⁴⁰Cl in the d3/2–f7/2 shell model with pairing and quadrupole forces

⁴⁰Cl is modelled as one proton and seven neutrons outside an inert ³²S core, in the finite basis of the orbits 0d3/2 and 0f7/2 at ε = 0 and 2.9 MeV. They interact only through isovector pairing of time-reversed states, with G = 0.5 MeV (so that a J = 0 pair in one orbit gains (j + ½)G), and the force −0.07 MeV·(r₁r₂/b²)² P₂(cos θ₁₂) between distinct nucleons, for oscillator orbitals of length b. Bound the ground-state energy E, the lowest of 904 levels.

After allowing for any numerical error, bounds are rounded outwards (lower ones down, upper ones up). Gaps come from the printed numbers.

Diagonal elements of the interaction V, in MeV:
d3/2–d3/2, J = 0…3: −1.17, −0.03, 0.10, −0.03
d3/2–f7/2, J = 2…5: −0.16, 0.05, 0.14, −0.07 (T = 0) and −0.16, 0.05, 0.14, −0.07 (T = 1)
f7/2–f7/2, J = 0…7: −2.34, −0.27, −0.16, −0.02, 0.11, 0.18, 0.11, −0.16
Between J = 0 pairs in d3/2, f7/2, V ≈ [−1.17, −1.41; −1.41, −2.34].

Average over all determinants of protons (d3/2)¹, neutrons (d3/2)⁴ (f7/2)³. Pair counts times means of the unrounded V, isospin 0 then 1, are 2.5·(−0.034) + 7.5·(−0.110) for d3/2–d3/2 and 3·(−0.023) for f7/2–f7/2, with a mean of 0 for the other 15 pairs. With Σε = 8.7, this centroid gives E ≤ 7.73.

H is the sum over 28 pairs of V + (ε₁ + ε₂)/7, whose lowest eigenvalues, with their (J, T), are at least −2.765 (0⁺, 1), −0.035 (1⁺, 0), −0.035 (3⁺, 0) and 0.084 (0⁺, 1). So E ≥ 28·(−2.765) ≥ −77.42. By Yang's bound one pair state holds at most 8·18/(2·24) = 3 pairs, so filling the multiplets gives E ≥ 9·(−2.765) + 9·(−0.035) + 10·(−0.035) ≥ −25.55.

Minimizing ⟨H⟩ over two-body density matrices that obey necessary conditions gives a lower bound. Coupled to good angular momentum, the matrix has 24 entries, with ⟨T²⟩ ≥ 12. D, Q and G require ⟨O†O⟩ ≥ 0 for O = aa, a†a† and a†a, and T1 and T2 require ⟨O†O + OO†⟩ ≥ 0 for a†a†a† and a†a†a, in blocks labelled by the rank, parity and isospin of O. Where a row's optimum clearly violates a block not yet imposed, one is named. The last row gives up isospin averaging, to fix exactly Z = 1 valence proton.
conditions | blocks, largest size | E ≥ | gap | violated eigenvalue | time
D | 16, 2 | −77.41 | 4074% | G(1⁺, 0): −2.6 | 10 ms
DQ | 32, 2 | −77.41 | 4074% | G(1⁺, 0): −2.6 | 20 ms
DG | 40, 2 | 2.49 | 157% | T2(3/2⁺, 1/2): −0.071 | 20 ms
DQG | 56, 2 | 2.49 | 157% | T2(3/2⁺, 1/2): −0.071 | 30 ms
+T1 | 89, 7 | 2.49 | 157% | T2(3/2⁺, 1/2): −0.072 | 90 ms
+T2 | 128, 20 | 2.68 | 148% | – | 0.2 s
+sharp Z | 142, 40 | 4.16 | 75% | – | 0.9 s
From above, Hartree–Fock (0.2 s) gives 7.07 and diagonalization in the better parity sector (450 states, 40 ms) gives 5.69. So 4.16 ≤ E ≤ 5.69 MeV, with the lower bound from the +sharp Z row, whose own certificate isn't printed. Gaps to that upper bound are shares of 2.04 MeV, the trial state's gain below the centroid.

In the trial state, the DQG certificate's squares make up its gap of 3.20 MeV (G 94%, D 6%). Of its 24 G blocks, these matter most. Listed, from unrounded values, are the lowest eigenvalue at the DQ optimum, the MeV lost if the block is dropped, its squares' value in the trial state, and the main transitions in its leading square.
block | eigenvalue | loss | value | transitions
(3⁺, 0) | −2.64 | 2.1 | 1.04 | 53% d3/2→d3/2, 47% f7/2→f7/2
(2⁻, 0) | −2.10 | 2.0 | 0.07 | 96% f7/2→d3/2
(5⁻, 0) | −2.10 | 1.6 | 0.12 | 95% f7/2→d3/2, 5% d3/2→f7/2
(1⁺, 0) | −2.64 | 1.4 | 0.61 | 100% f7/2→f7/2
(4⁻, 0) | −2.10 | 0.92 | 0.18 | 91% f7/2→d3/2, 9% d3/2→f7/2
(3⁻, 0) | −2.10 | 0.92 | 0.11 | 91% f7/2→d3/2, 9% d3/2→f7/2
(5⁺, 0) | −1.68 | 0.70 | 0.34 | 100% f7/2→f7/2
(7⁺, 0) | −1.68 | 0.42 | 0.38 | 100% f7/2→f7/2

The orbits' occupations (uncertified), and the number of pairs in the fullest J = 0 isotriplet, with I the total spin:
optimum | d3/2 | f7/2 | pairs | ⟨I²⟩
DQ | 3.53 | 4.47 | 28.00 | −502.1
DQG | 5.19 | 2.81 | 2.18 | 0.0
+T1 | 5.20 | 2.80 | 2.18 | 0.0
+T2 | 5.23 | 2.77 | 2.14 | 0.02
Hartree–Fock | 5.00 | 3.00 | 1.25 | 18.9
diagonalization | 4.86 | 3.14 | 1.36 | 6.0

The lowest level of each of these spins, with the same H, has these two lower bounds and upper bound:
I | DQG | +T2, proton number fixed exactly | E ≤
0 | 2.49 | 4.68 | 7.24
1 | 2.52 | 4.27 | 7.29
2 | 2.58 | 4.21 | 5.69
3 | 2.68 | 4.41 | 5.76
4 | 2.80 | 4.71 | 5.78
5 | 2.96 | 5.10 | 5.73
6 | 3.15 | 5.58 | 7.67
These figures can't order I = 0, 1, 3, 4, 5 or 6 against I = 2.